CO₂²¹⁺ as a scalene triangle: a two-sided bound from Temple's inequality, with the next level bounded by Sturmians

An electron moves around these fixed nuclei, with positions (x, y, z) in bohr:
  1: charge 6 at (−0.12, 0.02, 0)
  2: charge 8 at (0, −0.06, 0)
  3: charge 8 at (0.06, 0.04, 0)
E is the ground-state energy. In atomic units, without the constant repulsion between the nuclei, H = −∇²/2 + V, where V is the sum over the nuclei of −(charge)/(distance from the nucleus). Write Δ for ∇².
A variational calculation with many Gaussians gives E ≈ −134.71 (computed). It guides the search, but the proof does not rely on it. The task is to bound E from both sides, without a basis set. Proved bounds are rounded outwards at each step, and the window comes from the printed bounds.

Let E₁ be the next level among states that are even in z, as the lowest one is. On these states (H − E)(H − E₁) ≥ 0, as no level lies between. For a trial state with mean ⟨H⟩ < E₁ and variance σ² = ⟨H²⟩ − ⟨H⟩², that gives
  ⟨H⟩ − σ²/(E₁ − ⟨H⟩) ≤ E ≤ ⟨H⟩ (Temple's inequality).
E₁ may be replaced by a proved lower bound that is still above ⟨H⟩, but not by a variational estimate, which is too high. So first bound E₁ from below.

Let T = (k² − ∇²)/2. By the Birman–Schwinger principle, H has as many levels below −k²/2 as −kT⁻¹V has eigenvalues above k. For one nucleus of charge Z, that operator's eigenvalues are Z/n, and its eigenfunctions are the Sturmians of shell n, which are hydrogen-like orbitals that all have the exponent k. Keep the shells n ≤ N on each nucleus, and raise its other eigenvalues to Z/(N + 1). In the inner product ⟨f|T|g⟩, that gives
  −kT⁻¹V ≤ C + F,
where the number C is the sum of Z/(N + 1) over the nuclei, and F is the sum of Z(1/n − 1/(N + 1)) times the projection on each shell that is kept. F has finite rank, so its eigenvalues are those of a small matrix of the Sturmians' overlaps. These are polynomials times exponentials, such as (1 + kR) exp(−kR) for two 1s Sturmians a distance R apart. If C plus F's second largest eigenvalue on these states is at most k, then E₁ ≥ −k²/2. Each step tries one more shell on each group of nuclei, up to N = 3, and keeps the best if it gains enough. Here are the smallest such k, rounded up, as shells are added, where N is listed for the groups of nuclei {1}, {2} and {3}:
  N | size of the matrix | C | k | F's two largest eigenvalues | −k²/2, rounded down
  1, 1, 1 | 3 | 11.000 | 13.4 | 6.954, 2.346 | −90
  2, 1, 1 | 6 | 10.000 | 13.1 | 7.817, 3.088 | −86
  1, 2, 1 | 6 | 9.667 | 12.8 | 8.376, 3.045 | −82 (kept)
  1, 1, 2 | 6 | 9.667 | 13 | 8.287, 3.280 | −85
  2, 2, 1 | 9 | 8.667 | 12.4 | 9.312, 3.720 | −77 (kept)
  1, 3, 1 | 12 | 9.000 | 12.7 | 9.051, 3.616 | −81
  1, 2, 2 | 9 | 8.333 | 12.4 | 9.733, 3.990 | −77
  3, 2, 1 | 15 | 8.167 | 12.4 | 9.771, 4.179 | −77
  2, 3, 1 | 15 | 8.000 | 12.3 | 9.995, 4.272 | −76
  2, 2, 2 | 12 | 7.333 | 11.9 | 10.729, 4.479 | −71 (kept)
One more step, not shown, raises the bound by less than 5% of its distance from the computed E, so it is not kept. At k = 11.9, the condition was verified in interval arithmetic, which proves E₁ ≥ −71.

Terms that are alike share a coefficient, and are written as sums:
  Σ is over all the nuclei
  Σ_A is over nucleus 1
  Σ_B is over nucleus 2
  Σ_C is over nucleus 3
  Σ_K is over the pair (2, 3), 0.12 apart
  Σ_L is over the pair (1, 2), 0.14 apart
  Σ_M is over the pair (1, 3), 0.18 apart
  Σ_T is over the triple (1, 2, 3)
Inside a sum, a, b and d are the electron's distances from the first, second and third nucleus. So |∇a| = 1 and Δa = 2/a, and c = ∇a·∇b is the cosine of the angle between the directions to the two nuclei. Also r² = x² + y² + z².

Now take ψ = P, with P a combination of Slater-like functions, so that Hψ = VP − ΔP/2. The variance is the mean square of Hψ/ψ − ⟨H⟩, the deviation of the local energy. The tables of regions show where that is large, but do not steer the search. Each round scans a fixed list of functions, with exponents and constants sized from the variational calculation, skipping any that are nearly combinations of those in use. Of the candidates that do not raise ⟨H⟩ too far, it keeps the one that gives the least σ². The others shown are sampled afterwards, favouring a low σ² or ⟨H⟩ but leaving out near-ties with the one kept. These rounds are only computed, and the last state is then treated rigorously.

Using the computed E, draw an exponent at random near 0.9√(−2E), and round it. Start with equal orbitals on all the nuclei, P = Σ(exp(−16a)).
Then ⟨H⟩ ≈ −128 and σ² ≈ 6600. Temple's correction is about 6600/57 ≈ 120.

Round 1. The variance comes from these regions:
  region | probability | share of σ² | mean deviation there
  within 0.05 of nucleus 1 | 6% | 52% | 150
  within 0.05 of nucleus 2 | 8% | 16% | 39
  within 0.05 of nucleus 3 | 7% | 20% | 60
  in between | 76% | 12% | −20
  over 0.2 from every nucleus | 3% | under 0.5% | −16
Some of the candidates have these Laplacians:
  f = Σ_L(exp(−16a)/(0.1 + b)), Δf = Σ_L((−32/(a(0.1 + b)) + 256/(0.1 + b) − 2/(b(0.1 + b)²) + 32c/(0.1 + b)² + 2/(0.1 + b)³) exp(−16a)).
  f = Σ_L(b² exp(−16a)), Δf = Σ_L((6 − 32b²/a + 256b² − 64bc) exp(−16a)).
  f = exp(−16√(0.03 + r²)), Δf = (256r²/(0.03 + r²) + 16r²/((0.03 + r²)√(0.03 + r²)) − 48/√(0.03 + r²)) exp(−16√(0.03 + r²)).
With the coefficients that minimize σ² for each of the 90 candidates, the results include:
  function | its coefficient | ⟨H⟩ | σ²
  Σ_T(exp(−5.4a − 5.4b − 5.4d)) | 13 | −132.67 | 453
  Σ_L(exp(−16a)/(0.1 + b)) | −0.13 | −129.90 | 5280
  Σ_L(b² exp(−16a)) | −14 | −127.74 | 6110
  Σ_T((a + b + d) exp(−5.4a − 5.4b − 5.4d)) | 17 | −130.06 | 825
  exp(−16√(0.03 + r²)) | 17 | −132.84 | 530
Keep Σ_T(exp(−5.4a − 5.4b − 5.4d)). Rounded, P = Σ(exp(−16a)) + 13 Σ_T(exp(−5.4a − 5.4b − 5.4d)).
Then ⟨H⟩ ≈ −132.7 and σ² ≈ 450. Temple's correction is about 450/62 ≈ 7.3.

Round 2. The variance comes from these regions:
  region | probability | share of σ² | mean deviation there
  within 0.05 of nucleus 1 | 4% | 46% | 50
  within 0.05 of nucleus 2 | 7% | 7% | −10
  within 0.05 of nucleus 3 | 6% | 3% | −11
  in between | 80% | 43% | −1
  over 0.2 from every nucleus | 3% | 1% | −10
Some of the candidates have these Laplacians:
  f = Σ_M(exp(−16a)/(0.1 + b)), Δf = Σ_M((−32/(a(0.1 + b)) + 256/(0.1 + b) − 2/(b(0.1 + b)²) + 32c/(0.1 + b)² + 2/(0.1 + b)³) exp(−16a)).
  f = exp(−30√(0.01 + r²)), Δf = (900r²/(0.01 + r²) + 30r²/((0.01 + r²)√(0.01 + r²)) − 90/√(0.01 + r²)) exp(−30√(0.01 + r²)).
  f = Σ_M(exp(−16a)/(0.3 + b)), Δf = Σ_M((−32/(a(0.3 + b)) + 256/(0.3 + b) − 2/(b(0.3 + b)²) + 32c/(0.3 + b)² + 2/(0.3 + b)³) exp(−16a)).
  f = Σ_L(exp(−12.8a − 3.2b)), Δf = Σ_L((−25.6/a − 6.4/b + 10.24(17 + 8c)) exp(−12.8a − 3.2b)).
  f = Σ_M(exp(−16a − 8b)), Δf = Σ_M((−32/a − 16/b + 320 + 256c) exp(−16a − 8b)).
  f = Σ_K((b − a) exp(−16b)), Δf = Σ_K((−2/a + 2/b − 64 + 32a/b − 256a + 256b + 32c) exp(−16b)).
With the coefficients that minimize σ² for each of the 89 candidates, the results include:
  function | its coefficient | ⟨H⟩ | σ²
  Σ_M(exp(−16a)/(0.1 + b)) | −0.24 | −134.11 | 128
  exp(−30√(0.01 + r²)) | −15 | −132.67 | 397
  Σ_M(exp(−16a)/(0.3 + b)) | −0.40 | −133.99 | 164
  Σ_L(exp(−12.8a − 3.2b)) | −1.6 | −133.91 | 194
  Σ_M(exp(−16a − 8b)) | −3.5 | −134.08 | 109
  Σ_K((b − a) exp(−16b)) | −2.1 | −132.73 | 436
Keep Σ_M(exp(−16a − 8b)). Rounded, P = Σ(exp(−16a)) + 9 Σ_T(exp(−5.4a − 5.4b − 5.4d)) − 3.5 Σ_M(exp(−16a − 8b)).
Then ⟨H⟩ ≈ −134.1 and σ² ≈ 110. Temple's correction is about 110/63 ≈ 1.7.

Round 3. The variance comes from these regions:
  region | probability | share of σ² | mean deviation there
  within 0.05 of nucleus 1 | 3% | 9% | 6
  within 0.05 of nucleus 2 | 8% | 16% | 7
  within 0.05 of nucleus 3 | 6% | 7% | within ±0.5
  in between | 79% | 67% | −1
  over 0.2 from every nucleus | 4% | 1% | −5
Some of the candidates have these Laplacians:
  f = Σ_K(ab exp(−15a − 15b)), Δf = Σ_K((2a/b + 2b/a − 30a(2 + c) − 30b(2 + c) + 2c + 450ab(1 + c)) exp(−15a − 15b)).
  f = Σ_L(a² exp(−16b)), Δf = Σ_L((6 − 32a²/b + 256a² − 64ac) exp(−16b)).
  f = Σ_C(a exp(−30a)), Δf = Σ_C((2/a − 120 + 900a) exp(−30a)).
With the coefficients that minimize σ² for each of the 88 candidates, the results include:
  function | its coefficient | ⟨H⟩ | σ²
  Σ_K(ab exp(−15a − 15b)) | 140 | −134.34 | 72.6
  Σ_L(a² exp(−16b)) | 13 | −134.36 | 73.0
  exp(−16√(0.03 + r²)) | 5.6 | −134.34 | 59.3
  Σ_M(exp(−16a)/(0.3 + b)) | no gain (meaning under about 1%)
  Σ_C(a exp(−30a)) | 2.5 | −134.15 | 99.5
Keep exp(−16√(0.03 + r²)). Rounded, P = Σ(exp(−16a)) + 6 Σ_T(exp(−5.4a − 5.4b − 5.4d)) − 3 Σ_M(exp(−16a − 8b)) + 6 exp(−16√(0.03 + r²)).
Then ⟨H⟩ ≈ −134.36 and σ² ≈ 61. Temple's correction is about 61/63 ≈ 0.97.

Round 4. The variance comes from these regions:
  region | probability | share of σ² | mean deviation there
  within 0.05 of nucleus 1 | 3% | 22% | within ±0.5
  within 0.05 of nucleus 2 | 7% | 8% | −4
  within 0.05 of nucleus 3 | 6% | 10% | −9
  in between | 80% | 59% | 1
  over 0.2 from every nucleus | 4% | 1% | 1.8
Some of the candidates have these Laplacians:
  f = Σ_M(exp(−12.8a − 3.2b)), Δf = Σ_M((−25.6/a − 6.4/b + 10.24(17 + 8c)) exp(−12.8a − 3.2b)).
  f = Σ_K(exp(−12.8a − 3.2b)), Δf = Σ_K((−25.6/a − 6.4/b + 10.24(17 + 8c)) exp(−12.8a − 3.2b)).
  f = Σ_B(a exp(−30a)), Δf = Σ_B((2/a − 120 + 900a) exp(−30a)).
With the coefficients that minimize σ² for each of the 87 candidates, the results include:
  function | its coefficient | ⟨H⟩ | σ²
  Σ_M(exp(−12.8a − 3.2b)) | −1.2 | −134.61 | 37.4
  Σ_K(exp(−12.8a − 3.2b)) | 0.25 | −134.38 | 55.2
  Σ_M(exp(−16a)/(0.3 + b)) | −0.26 | −134.52 | 40.7
  Σ_B(a exp(−30a)) | 0.72 | −134.35 | 58.5
Keep Σ_M(exp(−12.8a − 3.2b)). Rounded, P = Σ(exp(−16a)) + 5 Σ_T(exp(−5.4a − 5.4b − 5.4d)) − 0.8 Σ_M(exp(−16a − 8b)) + 7.6 exp(−16√(0.03 + r²)) − 1.2 Σ_M(exp(−12.8a − 3.2b)).
Then ⟨H⟩ ≈ −134.62 and σ² ≈ 38. Temple's correction is about 38/64 ≈ 0.59.

Round 5. The variance comes from these regions:
  region | probability | share of σ² | mean deviation there
  within 0.05 of nucleus 1 | 2% | 17% | −9
  within 0.05 of nucleus 2 | 7% | 12% | −2
  within 0.05 of nucleus 3 | 6% | 16% | −5
  in between | 80% | 54% | 1
  over 0.2 from every nucleus | 5% | 1% | 2.5
Some of the candidates have these Laplacians:
  f = Σ_K(exp(−8a − 16b)), Δf = Σ_K((−16/a − 32/b + 320 + 256c) exp(−8a − 16b)).
  f = x² exp(−16√(0.01 + r²))/(0.01 + r²), Δf = (2/(0.01 + r²) − 112x²/((0.01 + r²)√(0.01 + r²)) − 14x²/(0.01 + r²)² + 256r²x²/(0.01 + r²)² + 80r²x²/((0.01 + r²)²√(0.01 + r²)) + 8r²x²/(0.01 + r²)³) exp(−16√(0.01 + r²)).
  f = Σ_M(exp(−20a − 20b)), Δf = Σ_M((−40/a − 40/b + 800 + 800c) exp(−20a − 20b)).
  f = Σ_A(a² exp(−16a)), Δf = Σ_A((6 − 96a + 256a²) exp(−16a)).
With the coefficients that minimize σ² for each of the 86 candidates, the results include:
  function | its coefficient | ⟨H⟩ | σ²
  Σ_K(exp(−8a − 16b)) | 0.13 | −134.61 | 36.5
  x² exp(−16√(0.01 + r²))/(0.01 + r²) | 0.75 | −134.64 | 30.2
  Σ_L(exp(−12.8a − 3.2b)) | −0.37 | −134.60 | 36.3
  Σ_C(a exp(−30a)) | 1.7 | −134.63 | 31.5
  Σ_M(exp(−20a − 20b)) | −1.4 | −134.62 | 35.9
  Σ_A(a² exp(−16a)) | −4.8 | −134.62 | 36.5
Keep x² exp(−16√(0.01 + r²))/(0.01 + r²). Rounded, P = Σ(exp(−16a)) + 5 Σ_T(exp(−5.4a − 5.4b − 5.4d)) − 0.5 Σ_M(exp(−16a − 8b)) + 8 exp(−16√(0.03 + r²)) − 1.3 Σ_M(exp(−12.8a − 3.2b)) + 0.8x² exp(−16√(0.01 + r²))/(0.01 + r²).
Then ⟨H⟩ ≈ −134.63 and σ² ≈ 31. Temple's correction is about 31/64 ≈ 0.48.

Round 6. The variance comes from these regions:
  region | probability | share of σ² | mean deviation there
  within 0.05 of nucleus 1 | 3% | 10% | −4
  within 0.05 of nucleus 2 | 7% | 22% | −7
  within 0.05 of nucleus 3 | 6% | 12% | −5
  in between | 80% | 55% | 1.0
  over 0.2 from every nucleus | 4% | 1% | 2.4
Some of the candidates have these Laplacians:
  f = Σ_M(exp(−3.2a − 12.8b)), Δf = Σ_M((−6.4/a − 25.6/b + 10.24(17 + 8c)) exp(−3.2a − 12.8b)).
  f = Σ_K((a² − b²) exp(−30a)), Δf = Σ_K((−180a + 60b²/a + 900a² − 900b² + 120bc) exp(−30a)).
  f = Σ_M(b² exp(−16a)), Δf = Σ_M((6 − 32b²/a + 256b² − 64bc) exp(−16a)).
With the coefficients that minimize σ² for each of the 85 candidates, the results include:
  function | its coefficient | ⟨H⟩ | σ²
  Σ_C(a exp(−30a)) | 1.5 | −134.66 | 25.5
  Σ_M(exp(−3.2a − 12.8b)) | no gain
  Σ_K(ab exp(−15a − 15b)) | 77 | −134.68 | 23.6
  Σ_K((a² − b²) exp(−30a)) | 1.4 | −134.65 | 29.7
  Σ_M(b² exp(−16a)) | no gain
Keep Σ_K(ab exp(−15a − 15b)). Rounded, P = Σ(exp(−16a)) + 4.7 Σ_T(exp(−5.4a − 5.4b − 5.4d)) − 0.6 Σ_M(exp(−16a − 8b)) + 6 exp(−16√(0.03 + r²)) − 1.3 Σ_M(exp(−12.8a − 3.2b)) + 0.7x² exp(−16√(0.01 + r²))/(0.01 + r²) + 77 Σ_K(ab exp(−15a − 15b)).
Then ⟨H⟩ ≈ −134.67 and σ² ≈ 24. Temple's correction is about 24/64 ≈ 0.38.

Round 7. The variance comes from these regions:
  region | probability | share of σ² | mean deviation there
  within 0.05 of nucleus 1 | 3% | 21% | −5
  within 0.05 of nucleus 2 | 7% | 20% | −5
  within 0.05 of nucleus 3 | 6% | 9% | −3
  in between | 80% | 50% | 0.9
  over 0.2 from every nucleus | 4% | under 0.5% | −0.3
Some of the candidates have these Laplacians:
  f = Σ_M(exp(−8a − 16b)), Δf = Σ_M((−16/a − 32/b + 320 + 256c) exp(−8a − 16b)).
  f = Σ_L(b exp(−16a)), Δf = Σ_L((2/b − 32b/a + 256b − 32c) exp(−16a)).
  f = Σ_M((a² − b²) exp(−30a)), Δf = Σ_M((−180a + 60b²/a + 900a² − 900b² + 120bc) exp(−30a)).
With the coefficients that minimize σ² for each of the 84 candidates, the results include:
  function | its coefficient | ⟨H⟩ | σ²
  Σ_M(exp(−8a − 16b)) | no gain
  Σ_K(exp(−12.8a − 3.2b)) | 0.16 | −134.68 | 21.3
  Σ_L(a² exp(−16b)) | 4.2 | −134.69 | 18.1
  Σ_L(b exp(−16a)) | no gain
  Σ_M((a² − b²) exp(−30a)) | 3.0 | −134.68 | 17.1
  Σ_L(exp(−16a)/(0.1 + b)) | −0.063 | −134.68 | 18.3
Keep Σ_M((a² − b²) exp(−30a)). Rounded, P = Σ(exp(−16a)) + 4 Σ_T(exp(−5.4a − 5.4b − 5.4d)) − 0.5 Σ_M(exp(−16a − 8b)) + 5 exp(−16√(0.03 + r²)) − 1.05 Σ_M(exp(−12.8a − 3.2b)) + 0.3x² exp(−16√(0.01 + r²))/(0.01 + r²) + 100 Σ_K(ab exp(−15a − 15b)) + 3 Σ_M((a² − b²) exp(−30a)).
Then ⟨H⟩ ≈ −134.68 and σ² ≈ 17. Temple's correction is about 17/64 ≈ 0.27.
One more round still finds a gain, but only seven rounds were planned, so stop here.

For the last state kept, integration with interval arithmetic on boxes, with separate bounds at the nuclei and far away, gives −134.704 ≤ ⟨H⟩ ≤ −134.653 and σ² ≤ 17.6. Temple's correction is at most 17.6/63.6 ≤ 0.277, which proves −134.981 ≤ E ≤ −134.653, a window of 0.33.